A ground-state mean from energy bounds: the transverse-field Ising model on an infinite chain

Each site has a spin ½ with Pauli matrices X, Y, Z, and a string is a product of these. H is the sum of h over all shifts of the site numbers. Its ground-state energy is e₀ for each copy of h. Enclose ⟨O⟩ in any ground state that those shifts leave unchanged, for
  (a) h = 2Z₁Z₂ − X₁
    O = −Z₁Z₂
  (b) h = −Z₁Z₂ − 2X₁
    O = Z₁Z₂
  (c) h = Z₁Z₂ − 3X₁
    O = −Z₁Z₂
  (d) h = −Z₁Z₂ − 4X₁
    O = Z₁Z₂

Bounds are rounded outwards (lower ones down, upper ones up). Percentages come from the rounded numbers as printed.

(a) For an upper bound, take these blocks side by side (unnormalized, with Z = 1 on ↑), repeated every two sites:
  |↑⟩ + 7|↓⟩ on site 1, with ⟨X₁⟩ = 7/25, ⟨Z₁⟩ = −24/25
  7|↑⟩ + |↓⟩ on site 2, with ⟨X₂⟩ = 7/25, ⟨Z₂⟩ = 24/25
A term's mean is the product of its parts' means in the blocks. The terms of h and of its shift by 1 give e₀ ≤ [2·(−24/25)·(24/25) − 7/25 + 2·(24/25)·(−24/25) − 7/25]/2 = −2.1232.

From here on, consider only states that H's shifts leave unchanged, so that a string and its shifts have the same mean. If K = h + λO has ⟨K⟩ ≥ L in every such state, then in a ground state λ⟨O⟩ is at least L minus the trial energy.

For λ = 1, K = Z₁Z₂ − X₁. On any set of mutually anticommuting strings P, Σ⟨P⟩² ≤ 1, because the operator Σ⟨P⟩P has the mean Σ⟨P⟩² and squares to that same number. These inequalities can be added with weights. The weighted sets
  1 × {Z₁Z₂, X₁}
add up to ⟨Z₁Z₂⟩² + ⟨X₁⟩² ≤ 1. By Cauchy–Schwarz, with each squared coupling divided by its coefficient in that sum,
  ⟨K⟩² ≤ 1·(1 + 1) = 2,
so ⟨O⟩ ≥ (−√2 + 2.1232) ≥ 0.708.

For λ = −4, K = 6Z₁Z₂ − X₁. The weighted sets
  1 × {Z₁Z₂, X₁}
add up to ⟨Z₁Z₂⟩² + ⟨X₁⟩² ≤ 1. By Cauchy–Schwarz,
  ⟨K⟩² ≤ 1·(36 + 1) = 37,
so ⟨O⟩ ≤ (√37 − 2.1232)/4 ≤ 0.990.

Hence 0.708 ≤ ⟨O⟩ ≤ 0.990, which is 14% of [−1, 1]. Numerically (uncertified, on a ring of 12 sites) ⟨O⟩ ≈ 0.934.

(b) For an upper bound, start from the state with X₁ = X₂ = 1, repeated every two sites. With c = cos θ and s = sin θ, U = exp(iθG/2) has U†PU = cP + i·sPG if P anticommutes with G. Apply U, with all its repeats, in turn for
  G = Z₁Y₂, c₁ = 40/41, s₁ = 9/41
  G = Y₂Z₃, c₂ = 40/41, s₂ = 9/41
Only products of the fixed strings have nonzero means in the starting state, so ⟨Z₁Z₂⟩ = s₁c₂ = 360/1681, ⟨X₁⟩ = ⟨X₂⟩ = c₁c₂ = 1600/1681, ⟨Z₂Z₃⟩ = c₁s₂ = 360/1681. The terms of h and of its shift by 1 give e₀ ≤ [−360/1681 − 2·(1600/1681) − 360/1681 − 2·(1600/1681)]/2 = −3560/1681 ≤ −2.1177.

For λ = 1, K = −2X₁. The weighted sets
  1 × {X₁}
add up to ⟨X₁⟩² ≤ 1. By Cauchy–Schwarz,
  ⟨K⟩² ≤ 1·(4) = 4,
so ⟨O⟩ ≥ (−√4 + 2.1177) ≥ 0.117.

For λ = −1, K = −2Z₁Z₂ − 2X₁. The weighted sets
  1 × {Z₁Z₂, X₁}
add up to ⟨Z₁Z₂⟩² + ⟨X₁⟩² ≤ 1. By Cauchy–Schwarz,
  ⟨K⟩² ≤ 1·(4 + 4) = 8,
so ⟨O⟩ ≤ (√8 − 2.1177) ≤ 0.711.

Hence 0.117 ≤ ⟨O⟩ ≤ 0.711, which is 30% of [−1, 1]. Numerically ⟨O⟩ ≈ 0.259.

(c) For an upper bound, start from the state with X₁ = X₂ = 1, repeated every two sites. Apply U, with all its repeats, in turn for
  G = Z₁Y₂, c₁ = 40/41, s₁ = −9/41
  G = Y₂Z₃, c₂ = 40/41, s₂ = −9/41
Then ⟨Z₁Z₂⟩ = s₁c₂ = −360/1681, ⟨X₁⟩ = ⟨X₂⟩ = c₁c₂ = 1600/1681, ⟨Z₂Z₃⟩ = c₁s₂ = −360/1681. The terms of h and of its shift by 1 give e₀ ≤ [−360/1681 − 3·(1600/1681) − 360/1681 − 3·(1600/1681)]/2 = −5160/1681 ≤ −3.0696.

For λ = 1, K = −3X₁. The weighted sets
  1 × {X₁}
add up to ⟨X₁⟩² ≤ 1. By Cauchy–Schwarz,
  ⟨K⟩² ≤ 1·(9) = 9,
so ⟨O⟩ ≥ (−√9 + 3.0696) ≥ 0.069.

For λ = −1, K = 2Z₁Z₂ − 3X₁. The weighted sets
  1 × {Z₁Z₂, X₁}
add up to ⟨Z₁Z₂⟩² + ⟨X₁⟩² ≤ 1. By Cauchy–Schwarz,
  ⟨K⟩² ≤ 1·(4 + 9) = 13,
so ⟨O⟩ ≤ (√13 − 3.0696) ≤ 0.536.

Hence 0.069 ≤ ⟨O⟩ ≤ 0.536, which is 23% of [−1, 1]. Numerically ⟨O⟩ ≈ 0.169.

(d) For an upper bound, take the state, repeated every two sites:
  7|↑↑⟩ + 6|↑↓⟩ + 6|↓↑⟩ + 7|↓↓⟩ on sites 1 and 2, with ⟨X₁⟩ = ⟨X₂⟩ = 84/85, ⟨Z₁⟩ = ⟨Z₂⟩ = 0, ⟨Z₁Z₂⟩ = 13/85
The terms of h and of its shift by 1 give e₀ ≤ [−13/85 − 4·(84/85) − 4·(84/85)]/2 = −137/34 ≤ −4.0294.

For λ = 1, K = −4X₁. The weighted sets
  1 × {X₁}
add up to ⟨X₁⟩² ≤ 1. By Cauchy–Schwarz,
  ⟨K⟩² ≤ 1·(16) = 16,
so ⟨O⟩ ≥ (−√16 + 4.0294) ≥ 0.029.

For λ = −1, K = −2Z₁Z₂ − 4X₁. The weighted sets
  1 × {Z₁Z₂, X₁}
add up to ⟨Z₁Z₂⟩² + ⟨X₁⟩² ≤ 1. By Cauchy–Schwarz,
  ⟨K⟩² ≤ 1·(4 + 16) = 20,
so ⟨O⟩ ≤ (√20 − 4.0294) ≤ 0.443.

Hence 0.029 ≤ ⟨O⟩ ≤ 0.443, which is 21% of [−1, 1]. Numerically ⟨O⟩ ≈ 0.126.